Metropolis dynamics of a binary source with two bits of memory

A doubly infinite stationary sequence of bits continues with a 1 after 00, 01, 10 and 11 with probabilities 1/2, 1/4, 2/3 and 1/3. Each site flips at the rate min(1, new probability/old probability). Bound the generator's gap Δ in equilibrium.

All bounds are rounded outwards (lower ones down, upper ones up), and the certificate's g − Σa is rounded down. The percentage width comes from the printed bounds, as does the percentage after “at least”, which is rounded down.

Minus the generator is H = Σhᵢ, where hᵢ flips site i (the dot), and is a projector times the sum g of its two rates:
context | 0 → 1 | 1 → 0 | g
00·00 | 1 | 1 | 2
00·01 10·00 | 1 | 1/2 | 3/2
00·10 01·00 | 4/9 | 1 | 13/9
00·11 11·00 | 2/3 | 1 | 5/3
01·01 10·10 | 8/9 | 1 | 17/9
01·10 | 4/27 | 1 | 31/27
01·11 11·10 | 2/9 | 1 | 11/9
10·01 | 1 | 1/4 | 5/4
10·11 11·01 | 1 | 3/4 | 7/4
11·11 | 1/3 | 1 | 4/3

Path coupling gives Δ ≥ κ if a one-site difference between two copies always heals faster, by κ, than it spreads. It spreads to a neighbour at the difference of that neighbour's two flip rates. The worst contexts, one for each net rate:
context | healing rate | spreading rates at offsets −2,−1,1,2 | net
0001·1010 | 31/27 | 2/9, 1/2, 1/2, 2/27 | −4/27
0001·1001 | 31/27 | 2/9, 1/2, 1/2, 1/9 | −5/27
0010·0111 | 5/4 | 1/2, 8/27, 4/9, 1/4 | −13/54
0001·1000 | 31/27 | 2/9, 1/2, 1/2, 2/9 | −8/27
0010·0100 | 5/4 | 1/2, 8/27, 8/27, 1/2 | −37/108
So it fails.

On 2 free sites (in parentheses) between fixed ones, the slowest blocks of H are
00(00,01,10,11)10 (and 1 more with this spectrum): [[78,−24,−54,0], [−54,90,0,−36], [−27,0,35,−8], [0,−54,−54,108]]/54, characteristic polynomial x(1458x³ − 8397x² + 14847x − 8080), eigenvalues 0, 1.08, 1.75, 2.93
01(00,01,10,11)01 (and 1 more with this spectrum): [[156,−108,−48,0], [−27,43,0,−16], [−108,0,216,−108], [0,−108,−81,189]]/108, characteristic polynomial x(3888x³ − 21744x² + 36517x − 18745), eigenvalues 0, 1.02, 1.58, 2.99
10(00,01,10,11)11 (and 1 more with this spectrum): [[60,−24,−36,0], [−36,72,0,−36], [−9,0,17,−8], [0,−27,−36,63]]/36, characteristic polynomial x(432x³ − 2544x² + 4501x − 2419), eigenvalues 0, 1.05, 1.71, 3.14
11(00,01,10,11)11: [[24,−12,−12,0], [−9,13,0,−4], [−9,0,13,−4], [0,−12,−12,24]]/12, eigenvalues 0, 13/12, 2, 37/12

On 3 free sites, the slowest blocks of H are
01(000,001,010,011,100,101,110,111)11 (and 1 more with this spectrum): [[228,−72,−108,0,−48,0,0,0], [−108,312,0,−108,0,−96,0,0], [−27,0,67,−24,0,0,−16,0], [0,−81,−108,213,0,0,0,−24], [−108,0,0,0,324,−108,−108,0], [0,−108,0,0,−81,225,0,−36], [0,0,−108,0,−81,0,225,−36], [0,0,0,−108,0,−108,−108,324]]/108, eigenvalues 0, 0.839, 1.50, 1.83, 2.26, …
11(000,001,010,011,100,101,110,111)11: [[84,−24,−36,0,−24,0,0,0], [−36,108,0,−36,0,−36,0,0], [−9,0,25,−8,0,0,−8,0], [0,−27,−36,75,0,0,0,−12], [−36,0,0,0,108,−36,−36,0], [0,−27,0,0,−27,66,0,−12], [0,0,−36,0,−27,0,75,−12], [0,0,0,−36,0,−36,−36,108]]/36, eigenvalues 0, 0.823, (61 − √553)/24, 1.89, 2.22, …

A short certificate, checked exactly, is M = 0.5{h₁,h₂} + 0.5{h₂,h₃} + {h₁,h₃} + ΣᵢΣ_P aᵢ(P) g(P) Pᵢ ≥ 0, where h = Σg(P) P, with one projector P for each context:
context | g | a₁, a₂, a₃ | g − Σa
00·00 | 2 | 0.55, 0.48, 0.52 | 0.45
00·01, 10·00 | 3/2 | 0.4, 0.25, 0.4 | 0.45
00·10 | 13/9 | 0.3, 0.3, 0.39 | 0.454
00·11 | 5/3 | 0.2, 0.5, 0.51 | 0.456
01·00 | 13/9 | 0.38, 0.3, 0.31 | 0.454
01·01 | 17/9 | 0.6, 0.55, 0.28 | 0.458
01·10 | 31/27 | 0.25, 0.25, 0.19 | 0.458
01·11 | 11/9 | 0.25, 0.2, 0.32 | 0.452
10·01 | 5/4 | 0.32, 0.17, 0.31 | 0.45
10·10 | 17/9 | 0.27, 0.55, 0.61 | 0.458
10·11 | 7/4 | 0.2, 0.5, 0.6 | 0.45
11·00 | 5/3 | 0.52, 0.5, 0.19 | 0.456
11·01 | 7/4 | 0.6, 0.52, 0.18 | 0.45
11·10 | 11/9 | 0.3, 0.2, 0.27 | 0.452
11·11 | 4/3 | 0.4, 0, 0.48 | 0.453
The anticommutators have total weight 1 at each distance up to 2, as in H², and farther terms commute and have products ≥ 0. So the translates of M add up to at most H² − 0.45H, and Δ ≥ 0.45.

The transfer matrix on 00, 01, 10, 11 is [[6,6,0,0], [0,0,9,3], [4,8,0,0], [0,0,8,4]]/12. From (x − 1)(72x³ + 12x² − 12x + 1) = 0 its top eigenvalue is 1, with left vector (16, 24, 24, 9) and right (1, 1, 1, 1). So P(000) = 8/73, P(001) = 8/73, P(010) = 18/73, P(011) = 6/73, P(100) = 8/73, P(101) = 16/73, P(110) = 6/73, P(111) = 3/73.

Upper bounds. A test function Σₓe^(ikx)uₓ gives Δ ≤ f/S, its Dirichlet form over its variance, per site. Below, [w] is 1 where the string w occurs and 0 elsewhere. For u = [0] at k = π, f sums probability × rate × |change|² over one direction of each move that contributes: 00(1→0)00 2/73 × 1 × 1; 00(1→0)01 4/73 × 1/2 × 1; 00(1→0)1 2/73 × 1 × 1; 10(1→0)00 4/73 × 1/2 × 1; 10(1→0)01 8/73 × 1/4 × 1; 10(1→0)10 8/219 × 1 × 1; 10(1→0)11 4/219 × 3/4 × 1; 1(1→0)1 3/73 × 1 × 1; 01(1→0)0 4/73 × 1 × 1; 11(1→0)00 2/219 × 1 × 1; 11(1→0)01 4/219 × 3/4 × 1. S is the Fourier sum of the covariances at all distances. The best few distinct bounds from each length of string, with k the best multiple of π/2 or π/3 for each u:
u | mean | covariance at distance 0, 1, … | k | S | f | Δ ≤
[0] | 40/73 | 1320/5329, −432/5329, 298/5329 | π | 2184/3431 | 67/219 | 0.481
[00] | 16/73 | 912/5329, 328/5329, 36/5329 | 0 | 0.321 | 130/219 | 1.85
[01] | 24/73 | 1176/5329, −576/5329, 300/5329 | π | 2328/3431 | 101/219 | 0.680
[010] | 18/73 | 990/5329, −324/5329, 333/5329 | π | 1926/3431 | 68/219 | 0.554
[101] | 16/73 | 912/5329, −256/5329, 328/5329 | π | 1712/3431 | 67/219 | 0.614
[0101] | 12/73 | 732/5329, −144/5329, 294/5329, −144/5329 | π | 1428/3431 | 835/2628 | 0.764
Optimizing u on 3, 4, 5, 7, 9 sites (4, 8, 16, 64, 256 parameters, 0.5 s) gives Δ ≤ 0.4771, 0.4758, 0.4755, 0.4755, 0.4755 at k = π.

Lower bounds. Let εₘ be the least nonzero level of m consecutive terms with the worst fixed boundary. Terms more than 2 apart commute, so their products are ≥ 0, and ‖h‖ ≤ 2. Squaring the block and adding its translates, as Knabe did, then gives Δ ≥ (mεₘ − 2² × 2)/(m − 2), which no length below makes positive. More flexibly, a semidefinite program makes Σᵢⱼhᵢhⱼ/(m − |i − j|) − γΣhᵢ/m + Y⊗1 − 1⊗Y ≥ 0 on the block, where Y acts on the excited states of m − 1 terms, within each class of strings that they connect. Over all translates Y cancels and only distant products are missing, so H² ≥ γH and Δ ≥ γ.
m | largest matrix | εₘ ≥ | that boundary | unknowns in Y | γ | seconds
3 | 8 | 0.8232 | 11…11 | 96 | 0.4660 | 0.1
4 | 16 | 0.7423 | 11…11 | 448 | 0.4718 | 0.2
5 | 32 | 0.6616 | 11…11 | 1920 | 0.4741 | 2
6 | 64 | 0.6255 | 11…11 | – | not run | 0.05
7 | 128 | 0.5918 | 11…11 | – | not run | 0.1
8 | 256 | 0.5721 | 11…11 | – | not run | 0.6

What mattered at m = 5. Each version of that inequality is limited by a worst block state (uncertified), whose products at distance 0, 1, … add up to about the best γ, in units of its energy. With Y = 0 it has 12, 23, 30, 23, 12% of its energy on successive terms, whereas Y forces equal shares.
version | % of its energy in the leading contexts | products by distance | γ
Y = 0 | 10·01: 15.1, 10·11: 10.5, 11·01: 10.5, 01·11: 7.0, the rest: 56.9 | 1.527, −0.798, −0.375, 0.002, 0.0002 | 0.356
no products beyond distance 2 | 10·01: 14, 01·10: 10, 01·01: 10, 10·10: 10, the rest: 56 | 1.542, −0.694, −0.379 | 0.4690
full | 10·01: 14, 01·01: 10, 10·10: 10, 01·10: 10, the rest: 56 | 1.550, −0.699, −0.380, 0.003, 0.001 | 0.4741

So 0.4741 ≤ Δ ≤ 0.4755, a width of 0.29% of the upper bound. The level ε₈ exceeds Δ by at least 20%.